A one-dimensional atom A₃B with contact forces

The real line holds three bosons A of mass 1 and charge −1 and a fixed centre B of charge 4. H = Σpᵢ²/2mᵢ + Σgᵢⱼδ(xᵢ − xⱼ) over six pairs (ħ = 1), with the charges' products g(AA) = 1 and g(AB) = −4. Is A₃B stable, and where is the bottom E of its spectrum?

Decimal bounds, including those on the margin of stability, are rounded outwards (lower ones down, upper ones up). Percentages come from the printed bounds.

A pair of reduced mass μ has the cusp exp(−κ|x|), with κ = −μg: κ(AA) = −1 × 1/2 = −1/2 and κ(AB) = 4 × 1 = 4. So AB is bound at −½ × 4 × 4 = −8.

Share each particle's kinetic energy equally among its attractive pairs (one for A), which then have reduced masses μ(AB) = 1. Dropping the AA repulsion leaves E ≥ −Σμg²/2 = −24.

Barta: E is at least the least Hψ/ψ of any positive ψ. The product ψ of the six cusps cancels every δ, and decays in each gap at the rate a = Σκ of the pairs spanning it. With vᵢ = −∂ᵢ ln ψ/mᵢ, the two orderings up to reflection have
ordering | a | v | Hψ/ψ = −Σ½mv² | probability
AAAB | 3, 7, 12 | −3, −4, −5, 0 | −9/2 − 8 − 25/2 = −25 | 1/5
AABA | 3, 7, 3 | −3, −4, 0, 3 | −9/2 − 8 − 9/2 = −17 | 4/5
The least value, in AAAB, proves E ≥ −25. The probabilities go as 1/Πa, and averaging gives E ≤ −93/5 = −18.6000.

The v need not be a gradient. Squaring ∂ᵢ + mᵢvᵢ proves E ≥ −max Σ½mv² whenever the separation speeds of two neighbours, before and after their exchange, add up to at least −2g: −2 for AA and 8 for AB. The centre B keeps v = 0. The optimum rounds to this, with v reversed and negated in mirror images.
ordering | v | Σ½mv²
AAAB | −2.45, −3.45, −4.45, 0 | 18.85375
AABA | −3, −4, 0, 3.55 | 18.80125
In AABA, for instance, AA has 2 × (−1) = −2, AB has 4 + 4 = 8 with ABAA and BA has 3.55 + 4.45 = 8 with AAAB. Hence E ≥ −18.85375.

For an upper bound, let the rate in a gap depend freely on the two groups that it separates: a = 3.2 for A–A₂B, 11.5 for B–A₃ and 7.1 for A₂–AB.
ordering | probability | v | Σ½mv² | contacts Σga
AAAB | 0.2177 | −3.2, −3.9, −4.4, 0 | 22.41 | 3.2 + 7.1 − 46 = −35.7
AABA | 0.7823 | −3.2, −3.9, 0, 3.2 | 17.85 | 3.2 − 28.4 − 12.8 = −38
The unrounded entries give E ≤ −18.6616, and sums of 3, 8 and 24 such functions, with identical particles told apart and then symmetrized, give −18.6992, −18.7176 and −18.7204 (1.0 s).

Against E ≤ −18.7204, relative gaps are 28% for shared kinetic energy, 34% for Barta and 0.50% for the unrounded v, whose bound is −18.8147 (8 ms). Dropping the AA repulsion lowers that to −24.000. Uncertified, the optimum's multipliers (and the trial state) give probability 0.744 (0.769) to AABA and 0.256 (0.231) to AAAB, while ⟨δ⟩ is 1.46 (1.53) for AA and 3.50 (3.50) for AB.

The same bound on the fragments gives thresholds of at least −14.1878 for A + A₂B, −8 for A₂ + AB and 0 for B + A₃. So A₃B is stable, by at least 4.5326, or about 24% of |E|.